Octupole sum rules for the m = 1 state of planar hydrogen with flux 1/3, and the bounds that they give

In atomic units and the continuum, H = −½∇² − 1/r in the plane, with an Aharonov–Bohm flux at the origin that shifts each angular momentum m to m + 1/3 (with solutions regular there), and ψ is its nodeless state with m = 1, of energy E = −18/121. The operator W = (x + iy)³ raises its angular momentum by 3. Let w be the weights of the normalized Wψ on the levels of H, continuum included, and ω their energies above E, in units of 2|E|. From the sums t_k = Σw/ωᵏ, bound P = Σwω/(ω² − ν²), this channel's part of the response at the real frequency ν = 1/3; and the weight w₁ of the lowest line. Bounds are rounded outwards. Widths are taken from the printed bounds; other table entries, intermediate steps and diagnostics use unrounded values.

With s = 6r/11, the reduced radial function of Wψ is g = s^(29/6) e⁻ˢ, with the moments ⟨s⁻²⟩ = 18/377, ⟨s⁻¹⟩ = 6/29, ⟨s⟩ = 16/3, ⟨s²⟩ = 280/9 and ⟨s³⟩ = 5320/27. In its channel, K = (H − E)/(2|E|) acts as K sʲg = [(j + 3)sʲ⁻¹ − ½j(j + 26/3)sʲ⁻²]g. Its lowest levels are ω₁ = ½(1 − (11/29)²) = 360/841 and ω₂ = ½(1 − (11/35)²) = 552/1225, and the continuum starts at ½. Since Kg = 3g/s, t₋₁ = 18/29 and t₋₂ = 162/377.

Inverse powers stay polynomial (Dalgarno–Lewis). Matching from the top power down gives K⁻¹g = (29/72 + s/4)g, K⁻²g = (9773/25920 + 337s/1440 + s²/20)g and K⁻³g = (4462781/9331200 + 153889s/518400 + 547s²/7200 + s³/120)g. So t₁ = 29/72 + 4/3 = 125/72, t₂ = ‖K⁻¹g‖²/‖g‖² = 841/5184 + 29/27 + 35/18 = 16489/5184, and likewise t₃ = 11322553/1866240, t₄ = 8020229641/671846400 and t₅ ≈ 24.07203. All sums to t₁₈ take 33 ms in exact arithmetic. They are moments in u = 1/ω, which lies between 0 and 841/360. Gauss's rule with k free nodes matches 2k moments, and Radau's, with one more node fixed, matches 2k + 1. If a function's next derivative keeps one sign, so does the error of either.

P is the integral of v/(1 − v/9) over v = u², with weights wω whose moments are t₋₁, t₁, t₃, …; these rules are its Padé approximants. The mean is t₁/t₋₁ = 3625/1296, and the function is convex, so P ≥ (125/72)/(1 − 3625/11664) = 20250/8039 ≈ 2.518. The variance of v is 1.9511. All derivatives are positive, so a node at the end, 1/ω₁² = 707281/129600, gives an upper bound. It takes the share 0.21610 and leaves the rest at 2.0637, so P ≤ (18/29)(0.21610×13.865 + 0.78390×2.6776) ≈ 3.163.
k | last sum used | Gauss | Radau | width/P
1 | t₃ | 2.51 | 3.17 | 22%
2 | t₇ | 2.972 | 3.011 | 1.3%
3 | t₁₁ | 3.0026 | 3.0048 | 0.073%
4 | t₁₅ | 3.00441 | 3.00453 | 0.0040%
The closed-form spectrum gives P = 3.00451 to six digits (uncertified).

Under the weights w, u has mean 125/72 and variance 16489/5184 − (125/72)² = 1/6. Cantelli's inequality limits the line at u₁ = 841/360 to w₁ ≤ (1/6)/(1/6 + (3/5)²) = 25/79 ≈ 0.3165. Every other state has u ≤ u₂ = 1225/552, where u(u − u₂) ≤ 0. So w₁ ≥ (t₂ − u₂t₁)/(u₁(u₁ − u₂)) = (−1252/1863)/(101761/372600) = −250400/101761 ≈ −2.461, which says nothing. Higher rungs use the best p(u)² of degree 2k from above, and u(u − u₂)p(u)² from below.
k | last sum used | lower | upper | width/w₁
1 | t₂ | 0 | 0.317 | 354%
2 | t₄ | 0 | 0.176 | 197%
3 | t₆ | 0.004 | 0.127 | 137%
4 | t₈ | 0.065 | 0.107 | 47%
5 | t₁₀ | 0.0818 | 0.0971 | 17%
6 | t₁₂ | 0.0869 | 0.0929 | 6.7%
The closed-form spectrum gives w₁ = 0.0894940 to six digits (uncertified).